Two spin-½ fermions on a ring with a barrier

Two spin-½ fermions (ħ = m = 1) move in the continuum on a ring of circumference 10, with −5 ≤ x ≤ 5, in the potential v(x) = 2χ[−0.5, 0.5], where χ is 1 on its interval and 0 elsewhere. They have the Rydberg-dressed repulsion w(r) = 1/[1 + (r/2)⁶] along the chord r = (10/π)|sin(πΔx/10)|. E is the lowest singlet without flux. What does a flux Φ of half a quantum do?

Bounds, including those on w and one-particle levels, are rounded outwards (lower ones down, upper ones up). Tabulated gaps come from the printed numbers.

The lowest one-particle levels are:
Φ | orbital | free wavenumber | energy to first order in v | certified at least
0 | 1 | 0 | 0 + 0.200 | 0.046
0 | 2, 3 | ±(1/5)π | 0.197 + 0.200 ± 0.187 | 0.207, 0.413
0 | 4, 5 | ±(2/5)π | 0.790 + 0.200 ± 0.151 | 0.826, 1.126
½ | 1, 2 | ±(1/10)π | 0.049 + 0.200 ± 0.197 | 0.051, 0.184
Dropping w gives E ≥ 2 × 0.046 = 0.092, and w ≥ w(10/π) ≥ 0.057 raises that to 0.149.

A preliminary trial state gives E ≤ 0.4. Bazley's inequality w ≥ P[P(w + c)⁻¹P]⁻¹P − c holds for any projection P and shift c > 0. If P keeps the orbital products with energy under the cutoff 0.4 + c, all others stay at or above 0.4, and a finite matrix gives the bound. For the orbitals (1,1) alone, ⟨w⟩ ≈ 0.595 would become 1/3.014 − 0.05 ≈ 0.282 at c = 0.05. The cutoff 0.45 keeps (1,1), (1,2) and (2,2), where 1/(w + 0.05) ≈ [[3.014, 0, −1.986], [0, 1.927, 0], [−1.986, 0, 4.294]]. From unrounded entries and orbital energies, H becomes [[0.520, 0, 0.221], [0, 0.722, 0], [0.221, 0, 0.699]], which gives 0.371. The final trial state's main configurations in the first eight orbitals have these uncertified weights.
orbitals | energy | in that matrix's lowest state | in the final trial state
(1,1) | 2 × 0.046 = 0.092 | 0.6881 | 0.5710
(2,2) | 2 × 0.207 = 0.414 | 0.3119 | 0.2819
(1,3) | 0.046 + 0.413 = 0.459 | left out | 0.1377
(3,3) | 2 × 0.413 = 0.826 | left out | 0.0065
(3,5) | 0.413 + 1.126 = 1.539 | left out | 0.0011
(4,4) | 2 × 0.826 = 1.652 | left out | 0.0007
(2,4) | 0.207 + 0.826 = 1.033 | left out | 0.0005
all others | – | under 0.0005 | 0.0006

Rayleigh–Ritz gives upper bounds, and gaps are relative to w's effect, 0.304.
c | cutoff | states | lower | upper | gap | time
0.05 | 0.45 | 3 | 0.37 | 0.52 | 49% | 50 ms
0.7 | 1.1 | 8 | 0.3934 | 0.4002 | 2.2% | 50 ms
3 | 3.4 | 26 | 0.39585 | 0.39625 | 0.13% | 60 ms
10 | 10.4 | 85 | 0.395919 | 0.395936 | 0.0056% | 70 ms
So 0.395919 ≤ E ≤ 0.395936. Even without w, the enclosures of the orbital energies would leave a gap of 5.5×10⁻⁶. The trial state has ⟨w⟩ ≈ 0.153 and largest natural occupations 1.383, 0.565, 0.050, 0.001.

The same method encloses the other states.
state | bound without w | main orbitals and weight | lower | upper | minus E
lowest triplet at Φ = 0 | 0.253 | (1,2), 93% | 0.418840 | 0.418851 | [0.022904, 0.022932]
lowest singlet at Φ = ½ | 0.102 | (1,1), 51% | 0.411140 | 0.411153 | [0.015204, 0.015234]
lowest triplet at Φ = ½ | 0.235 | (1,2), 94% | 0.404227 | 0.404242 | [0.008291, 0.008323]
The flux raises the ground state by between 0.008291 and 0.008323. The ground state is a singlet at Φ = 0 and a triplet at Φ = ½.

Other repulsions give:
w | ground state at Φ = 0 | at Φ = ½ | shift
0.1/[1 + (r/2)⁶] | singlet [0.14850, 0.14851] | singlet [0.16163, 0.16164] | [0.01312, 0.01314]
0.25/[1 + (r/2)⁶] | singlet [0.21766, 0.21768] | singlet [0.23338, 0.23340] | [0.01570, 0.01574]
0.5/[1 + (r/2)⁶] | singlet [0.29887, 0.29889] | singlet [0.31571, 0.31572] | [0.01682, 0.01685]
1.5/[1 + (r/2)⁶] | singlet [0.46364, 0.46367] | triplet [0.46639, 0.46642] | [0.00272, 0.00278]